The 4pσ level of OH⁸⁺ at R = 4 bohr

An electron in ℝ³ has H = −½Δ − 8/r_A − 1/r_B in atomic units, with A and B fixed 4 apart. In ξ = (r_A+r_B)/4 and η = (r_B−r_A)/4, 4pσ has axial angular momentum m = 0, 2 nodes in ξ and one node in η. We enclose the 4pσ eigenvalue E.

Bounds are rounded outwards (lower ones down, upper ones up). Gaps and percentages come from the printed numbers, unless stated otherwise.

At R = 0 the level is the 4p state of charge 9, at −81/32. 3sσ and 4pσ never cross, so at large R they end at −32/9 (n = 3 on A) and −2 (n = 4 on A), 4pσ with parabolic numbers n₁ = 2, n₂ = 1. The multipole series −2 − 1/R + 3/(4R²) + 9/(8R³) estimates −2.186, without proof.

With E = −(1/8)p², 2r_Ar_B(H−E) splits into
X = −∂(ξ²−1)∂ + p²(ξ²−1) − 36ξ on ξ > 1 and Y = −∂(1−η²)∂ + p²(1−η²) − 28η on |η| < 1.
Let α be X's third eigenvalue, and β Y's second. Both grow with p, and they cancel at the p of 4pσ. So any p and λ with α ≥ λ ≥ −β prove E ≥ −(1/8)p², and the reverse inequalities prove the reverse.

For a lower bound take p = 4.2 and λ = −1.95, and put ν = 36/2p = 30/7 and x = 8.4(ξ−1). Expand in Laguerre functions, f = e^(−x/2) Σ cₖLₖ(x). X is the diagonal 16.8(k+1/2) − ν(ν−1) − 36, plus D†D with D = x d/dx + x/2 − 23/7. D†D is a sum of squares that link neighbouring k. Dropping the squares that reach k ≥ 4 can only lower X + 1.95. It leaves a diagonal tail ≥ 27.4 and this form, exact in the proof and rounded here:
−39.73c₀² − 22.93c₁² − 6.132c₂² + 10.67c₃² + (3.286c₀ + c₁)² + (2.286c₁ + 2c₂)² + (1.286c₂ + 3c₃)².
Gaussian elimination, here and below on the exact form, gives the pivots −28.9 (c₀), −16.3 (c₁), 0.801 (c₂), 1.09 (c₃). Each negative one counts an eigenvalue under λ, and with 2 negative pivots, α ≥ −1.95.

On series Σ (2l+1)uₗPₗ(η) of Legendre polynomials, Y − 1.95 has the form Σ [(2l+1)(l²+l−29.95)uₗ² + 28(l+1)(uₗ−uₗ₊₁)² + 17.64(l+1)(l+2)(uₗ−uₗ₊₂)²/(2l+3)]. Dropping the squares that reach l ≥ 9 leaves a tail ≥ 60.05 and this symmetric 9×9 band matrix:
l | diagonal | to l+1 | to l+2 | pivot
0 | 9.81 | −28 | −11.76 | 9.81
1 | 21.32 | −56 | −21.17 | −58.6
2 | 62.25 | −84 | −30.24 | 185
3 | 130.7 | −112 | −39.2 | 124
4 | 240.8 | −140 | −48.11 | 119
5 | 404.7 | −168 | −56.99 | 125
6 | 634.6 | −196 | −65.86 | 156
7 | 867.7 | −224 | – | 243
8 | 1005 | – | – | 464
With one negative pivot, β ≥ 1.95 and E ≥ −(1/8)(4.2)² ≥ −2.205.

For an upper bound keep every square, but set the coefficients with k ≥ 4 or l ≥ 9 to zero, which can only raise α and β. At p = 4.18, λ = −2 and ν = 900/209, X + 2 gives
−39.88c₀² − 23.16c₁² − 6.437c₂² + 10.28c₃² + (3.306c₀ + c₁)² + (2.306c₁ + 2c₂)² + (1.306c₂ + 3c₃)² + (0.3062c₃)²,
with pivots −28.9 (c₀), −16.5 (c₁), 0.561 (c₂), −7.98 (c₃), so α < −2. Y − 2 gives Σ [(2l+1)(l²+l−30)uₗ² + 28(l+1)(uₗ−uₗ₊₁)² + 17.4724(l+1)(l+2)(uₗ−uₗ₊₂)²/(2l+3)]:
l | diagonal | to l+1 | to l+2 | pivot
0 | 9.648 | −28 | −11.65 | 9.65
1 | 20.97 | −56 | −20.97 | −60.3
2 | 61.60 | −84 | −29.95 | 181
3 | 129.8 | −112 | −38.83 | 122
4 | 239.6 | −140 | −47.65 | 115
5 | 403.3 | −168 | −56.45 | 114
6 | 632.9 | −196 | −65.23 | 97.9
7 | 940.5 | −224 | – | −109
8 | 1338 | – | – | 3025
With 2 negative pivots, β < 2 and E < −2.184.

Keeping N Laguerre and L Legendre terms, and tuning p, gives these bounds on E. The spreads are the distances between the two bounds on α, and on β, at the true p.
N | L | α spread | β spread | lower | upper | gap/(−E) | time
0 | 0 | – | – | −5.55 | none | – | 6 ms
4 | 3 | 0.003 | 34 | −3.80 | −1.50 | 105% | 10 ms
4 | 5 | 0.003 | 8 | −2.46 | −2.03 | 20% | 8 ms
4 | 7 | 0.003 | 1 | −2.265 | −2.186 | 3.6% | 7 ms
4 | 9 | 0.003 | 0.03 | −2.2003 | −2.1981 | 0.10% | 9 ms
4 | 11 | 0.003 | 0.0003 | −2.19858 | −2.19839 | 0.0086% | 7 ms
5 | 11 | 1×10⁻⁵ | 0.0003 | −2.198473 | −2.198457 | 0.00073% | 8 ms
5 | 13 | 1×10⁻⁵ | 8×10⁻⁷ | −2.19845937 | −2.19845862 | 3.4×10⁻⁵% | 10 ms
6 | 13 | 2×10⁻⁷ | 8×10⁻⁷ | −2.198458917 | −2.198458862 | 2.5×10⁻⁶% | 9 ms
The first row, with no squares, solves 10p + 18/p − 324/p² = 62. With long cuts but one whole group of squares omitted, the bound is −3.99 without 28(1−η) (81% too low), −2.93 without p²(1−η²) (33% too low) and −2.52 without D†D (15% too low). The estimate −2.186 was 0.57% too high.

Uncertified, the eigenfunctions of X and Y for 4pσ have ⟨ξ⟩ = 1.593, ⟨ξ²⟩ = 2.781, ⟨η⟩ = 0.690 and ⟨η²⟩ = 0.524. So ⟨1/r_A⟩ = (1/2)(1.593 + 0.690)/(2.781 − 0.524) = 0.506, ⟨1/r_B⟩ = (1/2)(1.593 − 0.690)/(2.781 − 0.524) = 0.200. Their unrounded values give ⟨−½Δ⟩ = 2.05 and, by the virial theorem, dE/dR = 0.038.

Going through the united atom's n = 4 shell, cuts that reach a gap of 0.01% before rounding give:
level | ξ, η nodes | p | N | L | E
4sσ | 3, 0 | 4.2 | 5 | 9 | [−2.1603, −2.1601]
4pσ | 2, 1 | 4.2 | 4 | 11 | [−2.1986, −2.1983]
4pπ | 2, 0 | 4.2 | 4 | 9 | [−2.1769, −2.1768]
4dσ | 1, 2 | 4.3 | 4 | 12 | [−2.2740, −2.2739]
4dπ | 1, 1 | 4.2 | 4 | 10 | [−2.2282, −2.2280]
4dδ | 1, 0 | 4.2 | 3 | 9 | [−2.1985, −2.1983]
4fσ | 0, 3 | 4.6 | 3 | 12 | [−2.6341, −2.6339]
4fπ | 0, 2 | 4.3 | 3 | 11 | [−2.3487, −2.3485]
4fδ | 0, 1 | 4.3 | 3 | 10 | [−2.2689, −2.2688]
4fφ | 0, 0 | 4.2 | 3 | 8 | [−2.2264, −2.2262]
This proves 4fσ < 4fπ < 4dσ < 4fδ < 4dπ < 4fφ < (4pσ, 4dδ, overlapping) < 4pπ < 4sσ.